Temple and Schur bounds for Fe₂Cu₂ as a butterfly

Sites 1, 4 are Fe³⁺ (s = 5/2); sites 2, 3 are Cu²⁺ (s = 1/2). H = Σ J Sᵢ·Sⱼ over 5 bonds (model values, cm⁻¹):
J = 100 on 2–3
J = 60 on 2–4
J = 50 on 1–3
J = 40 on 1–2, 1–4
Bound E(S), the lowest energy of total spin S, and find the ground state's spin.

Bounds are rounded outwards (lower ones down, upper ones up), and the squared elements w and the terms of Schur's sum are rounded up. Errors and differences come from the printed numbers.

With S(…) summing spins, H is H₀ = 60 S₂·S(3,4) + 40 S₁·S(2,3,4) plus V = 10 S₁·S₃ + 40 S₂·S₃. If S(3,4) and S(2,3,4) have spins a and b, H₀ has Kambe's levels ε = −30 a(a+1) + 10 b(b+1) + 20 S(S+1) − 197.5. Piece by piece,
  10 S₃·S(1,2) ≥ −10×(1/2)×(3 + 1) = −20
  30 S₂·S₃ ≥ −30×(1/2)×(1/2 + 1) = −22.5
Pairs in several pieces get their full J: 30 + 10 = 40 on 2–3. So V ≥ −20 − 22.5 = −42.5.

By Weyl, a sector's nth level is at least its nth ε − 42.5; ρ is this bound for n = 2. Its first Kambe state has ⟨H⟩ = η ≥ E, where each bond of V adds J × projection factors × the dot product of the groups it joins. V's squared elements w to other states follow from 6j symbols, and only nonzero ones are listed. Temple gives E ≥ η − Σw/(ρ − η) if η < ρ. The Schur complement gives E ≥ L if L < ρ and Σ w/(ε − 42.5 − L) ≤ η − L.

S = 1, 4 multiplets: (a, b) = (3, 5/2) at ε = −430, (3, 7/2) at −360, (2, 3/2) at −300, (2, 5/2) at −250.
  η = −430 + 10×(4/21)×(−31/4) + 40×(1/6)×(−2) = −9620/21, between −458.096 and −458.095, and ρ = −402.5.
  To (3, 7/2) at −360: w = 10²×5/441 < 1.134
  To (2, 3/2) at −300: w = 10²×49/90 < 54.45
  To (2, 5/2) at −250: w = (31×10 − 35×40)²×1/5040 < 235.8
  Temple: E ≥ −458.096 − 291.384/55.595 ≥ −463.34.
  Schur: L = −459.99 works, as 1.134/57.49 + 54.45/117.49 + 235.8/167.49 ≤ 0.02 + 0.464 + 1.408 = 1.892 ≤ 1.894.

S = 0, 2 multiplets: (a, b) = (3, 5/2) at ε = −470, (2, 5/2) at −290.
  η = −470 + 10×(4/21)×(−35/4) + 40×(1/6)×(−2) = −500, and ρ = −332.5.
  To (2, 5/2) at −290: w = (10 − 40)²×35/144 = 218.75
  Temple: E ≥ −500 − 218.75/167.5 ≥ −501.31.
  Schur: L = −501.3 works, as 218.75/168.8 ≤ 1.296 ≤ 1.3.

Diagonalization certifies −459.521 ≤ E(1) ≤ −459.520. Errors from that upper end, relative to η − E ≈ −458.095 + 459.52 = 1.425, with Schur and Ritz keeping the lowest Kambe states exactly:
  Weyl: ≥ −472.5 (911%)
  Temple: ≥ −463.34 (268%)
  1 state: ≥ −459.99 (33%), ≤ −458.095 (100%)
  2 states: ≥ −460.00 (34%), ≤ −458.10 (99.6%)
  3 states: ≥ −459.83 (22%), ≤ −458.41 (78%)
Schur's bound holds at every size, but need not rise with it.
Second-order perturbation theory, −458.095 − 1.134/70 − 54.45/130 − 235.8/180 ≈ −459.84, is too low by 22% of η − E.

For other spins Weyl gives E(2) ≥ −392.5 from (3, 5/2), E(3) ≥ −272.5 from (3, 5/2), E(4) ≥ −112.5 from (3, 5/2), and no less for the rest. So S = 0 is lowest, by between −459.521 + 500 = 40.479 and −459.52 + 501.3 = 41.78 cm⁻¹.